Heat-bath dynamics of the 5-state Potts chain

Each site of an infinite chain has one of the colours a, b, c, d, e. A configuration's weight has a factor 1/2 for each pair of equal neighbours and 1/2 for each a. At rate 1 each site is redrawn given all the others. Bound the generator's gap Δ in equilibrium.

All bounds are rounded outwards (lower ones down, upper ones up). The percentage width comes from the printed bounds, as does the percentage after “at least”, which is rounded down.

Minus the generator is H = Σhᵢ, with projectors hᵢ = 1 − (conditional average over site i). In each context, with a dot for that site, the odds of a:b:c:d:e are
1:8:8:8:8 in a·a
1:2:4:4:4 in a·b b·a
1:4:2:4:4 in a·c c·a
1:4:4:2:4 in a·d d·a
1:4:4:4:2 in a·e e·a
2:1:4:4:4 in b·b
1:1:1:2:2 in b·c c·b
1:1:2:1:2 in b·d d·b
1:1:2:2:1 in b·e e·b
2:4:1:4:4 in c·c
1:2:1:1:2 in c·d d·c
1:2:1:2:1 in c·e e·c
2:4:4:1:4 in d·d
1:2:2:1:1 in d·e e·d
2:4:4:4:1 in e·e

Path coupling gives Δ ≥ κ if a one-site difference between two copies always heals faster, by κ, than it spreads. The difference heals at rate 1, and spreads at the total variation by which it shifts a neighbour's law. When the site beyond is a, b, c, d, e, that is:
difference | either side | worst total
a/b | 6/55, 1/15, 13/105, 13/105, 13/105 | 26/105
a/c | 6/55, 13/105, 1/15, 13/105, 13/105 | 26/105
a/d | 6/55, 13/105, 13/105, 1/15, 13/105 | 26/105
a/e | 6/55, 13/105, 13/105, 13/105, 1/15 | 26/105
b/c | 2/15, 13/105, 13/105, 1/7, 1/7 | 2/7
b/d | 2/15, 13/105, 1/7, 13/105, 1/7 | 2/7
b/e | 2/15, 13/105, 1/7, 1/7, 13/105 | 2/7
c/d | 2/15, 1/7, 13/105, 13/105, 1/7 | 2/7
c/e | 2/15, 1/7, 13/105, 1/7, 13/105 | 2/7
d/e | 2/15, 1/7, 1/7, 13/105, 13/105 | 2/7
So κ = 1 − 2/7 = 5/7.

H² is H plus anticommutators, and only nearby ones can be negative. They obey {hᵢ,hⱼ} ≥ −c(hᵢ + hⱼ), with c the largest canonical correlation below 1 between the two sites, given the rest. The leading cases, one for each nonzero value:
context | joint weights | c²
a··a | [[1,8,8,8,8], [8,16,32,32,32], [8,32,16,32,32], [8,32,32,16,32], [8,32,32,32,16]] | (3025x − 4)(225x − 4)³ = 0, x = 4/225
a··b | [[1,2,4,4,4], [8,4,16,16,16], [8,8,8,16,16], [8,8,16,8,16], [8,8,16,16,8]] | (105x − 2)²(144375x² − 1900x + 4) = 0, x = 2/105
b··b | [[1,2,4,4,4], [2,1,4,4,4], [4,4,4,8,8], [4,4,8,4,8], [4,4,8,8,4]] | (225x − 1)(1225x − 9)(49x − 1)² = 0, x = 1/49
So c ≤ 1/7: H² ≥ (1 − 2c)H gives Δ ≥ 5/7.

The transfer matrix on a, b, c, d, e is [[1,4,4,4,4], [2,2,4,4,4], [2,4,2,4,4], [2,4,4,2,4], [2,4,4,4,2]]/4. From (2x + 1)³(8x² − 30x − 9) = 0 its top eigenvalue is (15 + 3√33)/8, with left vector (1, 1.890, 1.890, 1.890, 1.890) and right (1, 0.9448, 0.9448, 0.9448, 0.9448). Unrounded, these give P(a) = 0.1228, P(b) = 0.2193, P(c) = 0.2193, P(d) = 0.2193, P(e) = 0.2193.

Upper bounds. A test function Σₓe^(ikx)uₓ gives Δ ≤ f/S, its Dirichlet form over its variance, per site. Below, [w] is 1 where the string w occurs and 0 elsewhere. S is the Fourier sum of the covariances at all distances, and both come from unrounded values. The best few distinct bounds from each length of string, with k the best multiple of π/2 or π/3 for each u:
u | mean | covariance at distance 0, 1, … | k | S | f | Δ ≤
[a] | 0.123 | 0.108, −0.00747, 0.000517 | π | 0.1238 | 0.1067 | 0.862
[b] | 0.219 | 0.171, −0.0209, 0.00257 | π | 0.2188 | 0.1660 | 0.759
[a] − [b] | −0.0965 | 0.333, −0.0321, 0.00334 | π | 0.404 | 0.326 | 0.807
[b] − [c] | 0 | 0.439, −0.0544, 0.00675 | π | 0.563 | 0.425 | 0.755
[ab] | 0.0288 | 0.0280, −0.000830, 0.0000575 | π | 0.0298 | 0.0471 | 1.59
[bc] | 0.0544 | 0.0515, −0.00296, 0.000390 | π | 0.0583 | 0.0824 | 1.42
Optimizing u on 2, 3, 4 sites (20, 100, 500 parameters, 1 s) gives Δ ≤ 0.755, 0.755, 0.755 at k = π.

Lower bounds. Let εₘ be the least nonzero level of m consecutive terms with the worst fixed boundary. Terms more than 1 apart commute, so their products are ≥ 0, and ‖h‖ ≤ 1. Squaring the block and adding its translates, as Knabe did, then gives Δ ≥ (mεₘ − 1)/(m − 1). Gosset and Mozgunov's weights j(m + 1 − j) on the terms give (25/18)(ε₃ − 3/10) at m = 3. A semidefinite program also finds a γ for which H² − γH splits into positive m-term pieces and positive distant products, so Δ ≥ γ.
m | largest matrix | εₘ ≥ | that boundary | Knabe | Gosset–Mozgunov | unknowns in the program | γ | seconds
2 | 25 | 6/7 | b…b | 5/7 | 5/7 | 250 | 0.742 | 0.2
3 | 125 | 0.8143 | b…b | 0.721 | 0.714 | – | not run | 0.09

So 0.742 ≤ Δ ≤ 0.755, a width of 1.7% of the upper bound. The level ε₃ exceeds Δ by at least 7.8%.